Temple's bound for Be₂HeH₄¹³⁺ as a piece of the face-centred cubic lattice

Nuclei 1–7, of charges 1, 1, 1, 1, 4, 4, 2, are fixed at (0,0,1), (0,2,1), (1,0,0), (1,2,0), (2,0,1), (2,2,1) and (3,1,1), in units of 0.8/√2. An electron in ℝ³, at distances r₁, …, r₇ from them, has H = −½Δ − 1/r₁ − 1/r₂ − 1/r₃ − 1/r₄ − 4/r₅ − 4/r₆ − 2/r₇ in atomic units. We enclose its ground energy E from a trial function's mean ⟨H⟩ and variance σ².

Bounds are rounded outwards (lower ones down, upper ones up), and gaps come from the printed numbers. Each basis's ⟨H⟩ and Eckart's numerator are rounded up, and ρ and Eckart's denominator down.

The point group Cs makes the sites within {1,2}, {3,4} and {5,6} equivalent. The distances, which the sums use unrounded, are
site | to 1 | to 2 | to 3 | to 4 | to 5 | to 6 | to 7 | others' charge/distance, summed | ⟨H⟩ in its 1s orbital
1 | 0 | 1.13 | 0.8 | 1.39 | 1.13 | 1.6 | 1.79 | 10.0 | −8.61
3 | 0.8 | 1.39 | 0 | 1.13 | 0.8 | 1.39 | 1.39 | 12.2 | −9.46
5 | 1.13 | 1.6 | 0.8 | 1.39 | 0 | 1.13 | 0.8 | 9.52 | −17.5
7 | 1.79 | 1.79 | 1.39 | 1.39 | 0.8 | 0.8 | 0 | 12.6 | −13.5

The ground state has no node, so the group leaves it unchanged, and all trial functions below are invariant too. If ρ is at most the next level of that symmetry, then ⟨(H−E)(H−ρ)⟩ ≥ 0, so E ≥ ⟨H⟩ − σ²/(ρ − ⟨H⟩) once ⟨H⟩ < ρ. Birman–Schwinger with N Sturmian shells on each of the 7 sites and a bounded tail certifies these floors under the first three such levels:
N | lowest | second | third | time
2 | −27.1 | −18.6 | −15.8 | 50 ms
4 | −19.9 | −13.5 | −12.3 | 60 ms
6 | −18.9 | −12.7 | −11.7 | 0.2 s
8 | −18.6 | −12.6 | −11.5 | 0.8 s
10 | −18.51 | −12.48 | −11.36 | 4.1 s
So take ρ = −12.5.

As a first trial function u, add up
3e^(−1.5rᵢ²) + 10e^(−12rᵢ²) for i = 5,6;
2e^(−12r₇²).
With T = −½Δ and V = T − H, normalized u has ⟨T⟩ = 5.15, ⟨V⟩ = 22.64, ‖Tu‖² = 106.8, 2⟨Tu,Vu⟩ = 395.7 and ⟨V²⟩ = 661.2. So ⟨H⟩ is in [−17.49, −17.48] and σ² = ‖Hu‖² − ⟨H⟩² ≈ 106.8 − 395.7 + 661.2 − 305.9, from unrounded integrals, is at most 66.4, which gives E ≥ −17.49 − 66.4/4.98 ≥ −30.9.

Now give each site Gaussians with exponents 0.3×2.5ʲ, j = 0–31 for s, 1–10 for p, 1–6 for d and 2–4 for f, and keep their combinations of that symmetry; the interval integrals take 43 s. Temple uses the Ritz vector, and Lehmann's bound is Temple's maximized over the basis, which grows in j or in angular momentum, whichever gives the smaller σ². The split is the percentage of σ² within 0.03 of a site, from 0.03 to 0.3, and beyond 0.3 (uncertified).
basis | size | ⟨H⟩ | σ² ≤ | split | Temple | Lehmann | its gap/(−E)
s, j≤3 | 16 | −17.36 | 55.8 | 33/54/13 | −28.9 | −24.4 | 38%
s, j≤6 | 28 | −18.12 | 47.0 | 80/15/5 | −26.5 | −22.6 | 24%
s, j≤10 | 44 | −18.15 | 11.9 | 76/5/19 | −20.3 | −20.0 | 10%
s, j≤15 | 64 | −18.154 | 3.76 | 26/15/59 | −18.82 | −18.76 | 3.3%
sp, j≤15 | 174 | −18.396 | 1.18 | 76/4/20 | −18.60 | −18.58 | 1.0%
sp, j≤20 | 194 | −18.3969 | 0.377 | 27/12/61 | −18.461 | −18.450 | 0.29%
spd, j≤20 | 302 | −18.4066 | 0.113 | 82/3/15 | −18.426 | −18.425 | 0.10%
spd, j≤25 | 322 | −18.40665 | 0.0304 | 33/10/57 | −18.4118 | −18.4111 | 0.024%
spdf, j≤25 | 397 | −18.40705 | 0.0111 | 84/3/13 | −18.4090 | −18.4089 | 0.010%
spdf, j≤31 | 421 | −18.407054 | 0.00244 | 27/12/61 | −18.40747 | −18.40743 | 0.0020%
In the last row Temple's bound is 0.00244/5.91 ≈ 0.00041 under ⟨H⟩, and beats the Sturmian floor −18.51.

Raising the top exponent from 2.7×10⁹ to 6.5×10¹¹ divides σ² by 4.5 and lifts Temple's bound by 0.0015, while the unrounded ⟨H⟩ moves by less than 10⁻⁹. A missing cusp costs variance in proportion to (charge × ψ)² at the site. The best ψ has |ψ| = 0.042 at {1,2}, |ψ| = 0.17 at {3,4}, |ψ| = 2.9 at {5,6} and |ψ| = 0.71 at {7}, which, counting every site, predicts shares of <1%, <1%, 99% and 1%; within 0.03 of the sites, the row spdf, j≤25 has <1%, <1%, 99% and 1%. In the row s, j≤6, Lehmann's vector cuts Temple's error, measured from −18.407054, 1.9-fold although only 76% of it is the wanted state; 5% is the last row's second Ritz state, at −12.5.

Leaving out some of the 421 functions moves the two unrounded bounds as follows:
left out | ⟨H⟩ rises by | Lehmann falls by
j>10 | 0.00011 | 0.80
exponents up to 0.75 | 1.6×10⁻⁵ | 4.7×10⁻⁵
p | 0.016 | 0.065
d | 0.0041 | 0.016
f | 0.00040 | 0.0022
those on {1,2} | 5.0×10⁻⁵ | 0.00036
those on {3,4} | 0.00066 | 0.0034
those on {5,6} | 1.1 | 1.8
those on {7} | 0.017 | 0.011

The second level's floor from N = 2, −18.6, is under E itself and can't serve as ρ. With ρ = −13.5 from N = 4, Temple's last gap would be 0.00050 in place of 0.00041. Ignoring symmetry, ρ couldn't exceed the first excited level, about −16.93 (uncertified), which would widen the gap at least 3.9-fold. Lehmann's method with two levels under ρ = −11.4 gives E ≥ −18.40737. Its floor for the second level of this symmetry, with the second Ritz value, puts that level in [−12.4533, −12.4516], which is [5.9537, 5.9558] above E. By Eckart's inequality, at most (⟨H⟩ − E)/(ρ − E) ≤ 0.00032/5.90 ≤ 5.5×10⁻⁵ of the last Ritz vector's squared norm lies outside the true state. Altogether −18.40737 ≤ E ≤ −18.407054.